Closed-walk bounds for the Γ-matrix Kitaev model on the deltoidal trihexagonal lattice, K = (1, 3)

Eight-level systems, each with seven anticommuting Hermitian matrices Γ that square to 1, sit on the infinite deltoidal trihexagonal lattice (the dual of the tiling 3.4.6.4). Its 2D cell has six sites (A, B1 to B3, C1, C2), and B1(−1,1) is B1 shifted by (−1,1) cells. Each cell's twelve bonds form two symmetry classes:
class 1, K₁ = 1: A–B1, A–B1(−1,1), A–B2, A–B2(−1,0), A–B3, A–B3(0,1) (making a connected net)
class 2, K₂ = 3: B1–C1, B1–C2, B2–C1(0,1), B2–C2, B3–C1, B3–C2(−1,0) (making a connected net)
A site uses a different Γ for each of its bonds in H = Σ K ΓᵢΓⱼ. Bound the ground-state energy per site, e, without assuming a flux sector.

Bounds are rounded outwards (lower ones down, upper ones up), and any percentage after “over” down. Gaps come from the printed bounds.

Kitaev's mapping turns H into free Majorana fermions with conserved bond signs uᵢⱼ = −uⱼᵢ = ±1. For the best signs, e = −⟨|ε|⟩/2, averaged over the eigenvalues ε of Mᵢⱼ = iKuᵢⱼ. Row sums show |ε| ≤ 9. The moments μₙ = ⟨εⁿ⟩ count closed walks, and odd loops cancel against their reverses. Let w₁, w₂, w₃, w₄ be the mean product of iu around these loops, from −1 (π flux) to 1:
w₁: A–B1–C1–B3, six squares a cell
w₂: A–B2–C2–B1–C1–B3, six hexagons a cell
w₃: A–B1–C2–B3(1,0)–A(1,0)–B2, six hexagons a cell
w₄: A–B2–A(1,0)–B1(0,1)–A(0,1)–B3(0,1), two hexagons a cell
With ΣK² = 6 at A, 20 at B1 and 27 at C1,
  μ₂ = 20
  μ₄ = 734 + 72w₁
  μ₆ = 30996 + 5724w₁ + 972w₂ + 108w₃ + 4w₄
  μ₈ = 1395706 + 376416w₁ + 107568w₂ + 12384w₃ + 384w₄ + 24416v
where −1 ≤ v ≤ 1 averages the 69 further loops a cell that 8 steps can trace.

Cauchy–Schwarz gives e ≥ −√μ₂/2 ≥ −2.2361. An even polynomial that touches t = |ε| from above at 3 and 7 uses more:
  53361 + 9223t² − 137t⁴ + t⁶ − 42000t = (t − 3)²(t − 7)²(121 + 20t + t²) ≥ 0.
Averaging gives 42000⟨|ε|⟩ ≤ 168259 − 4140w₁ + 972w₂ + 108w₃ + 4w₄, which is at most 173483, at w₁ = −1, w₂ = 1, w₃ = 1 and w₄ = 1. So e ≥ −173483/84000 > −2.0653.

For a trial sector, take u = 1 along each bond as listed, but −1 on A–B3(0,1), B1–C1 and B2–C2, repeated in every cell. Then w₁ = −1, w₂ = 1, w₃ = 1 and w₄ = −1, and this sector has μ₄ = 662 and μ₆ = 26348. Hölder's inequality gives e ≤ −√(μ₂³/μ₄)/2 ≤ −1.7381, and polynomials under |ε| of degree 8, 12 and 60 give −1.9469, −1.9981 and −2.0302. An uncertified band sum is −2.0308.

Any even polynomial above |ε| on [0, 9] bounds e from below once every loop is given its worst flux. A linear program picks one of each degree, and Sturm's theorem checks it. The last two columns describe the uncertified optimum, and like the gap they use the loop relations.
degree | loop types | e ≥ | with loop relations | relative gap to −2.0302 | touches at t | w₁, w₂, w₃, w₄
2 | 0 | −2.2361 | −2.2361 | 10% | 4.5 | –
4 | 1 | −2.1472 | −2.1472 | 5.8% | 4.0, 9.0 | −1
6 | 4 | −2.0607 | −2.0606 | 1.5% | 2.8, 6.5 | −1, 1, 1, −1
8 | 14 | −2.0569 | −2.0537 | 1.2% | 2.7, 6.3, 9.0 | −1, 1, 1, −1
10 | 48 | −2.0542 | −2.0428 | 0.62% | 2.4, 5.0, 6.8 | −1, 1, 1, −1
12 | 241 | −2.0542 | −2.0408 | 0.52% | 2.3, 4.7, 6.7, 9.0 | −1, 1, 1, −1
Loops of types 1 and 3 merge into one of type 4, whose sign is their product. That relation requires −w₁ + w₃ + w₄ ≤ 1. Without the relations, the optimum at degree 6 has w₁ = −1, w₃ = 1 and w₄ = 1, which makes the left side 3.

The best lower bound is the table's entry for degree 12 with loop relations, from a separate polynomial that isn't printed. So −2.0408 ≤ e ≤ −2.0302. At degree 12 with the loop relations, w₁ ≥ −0.85 would force e ≥ −2.0300, so over 92% of those squares have π flux; and w₂ ≤ 0.79 would force e ≥ −2.0298, so over 89% of those hexagons have zero flux; and w₃ ≤ 0.72 would force e ≥ −2.0300, so over 86% of those hexagons have zero flux. Only w₁, w₂ and w₃ were tested in this way.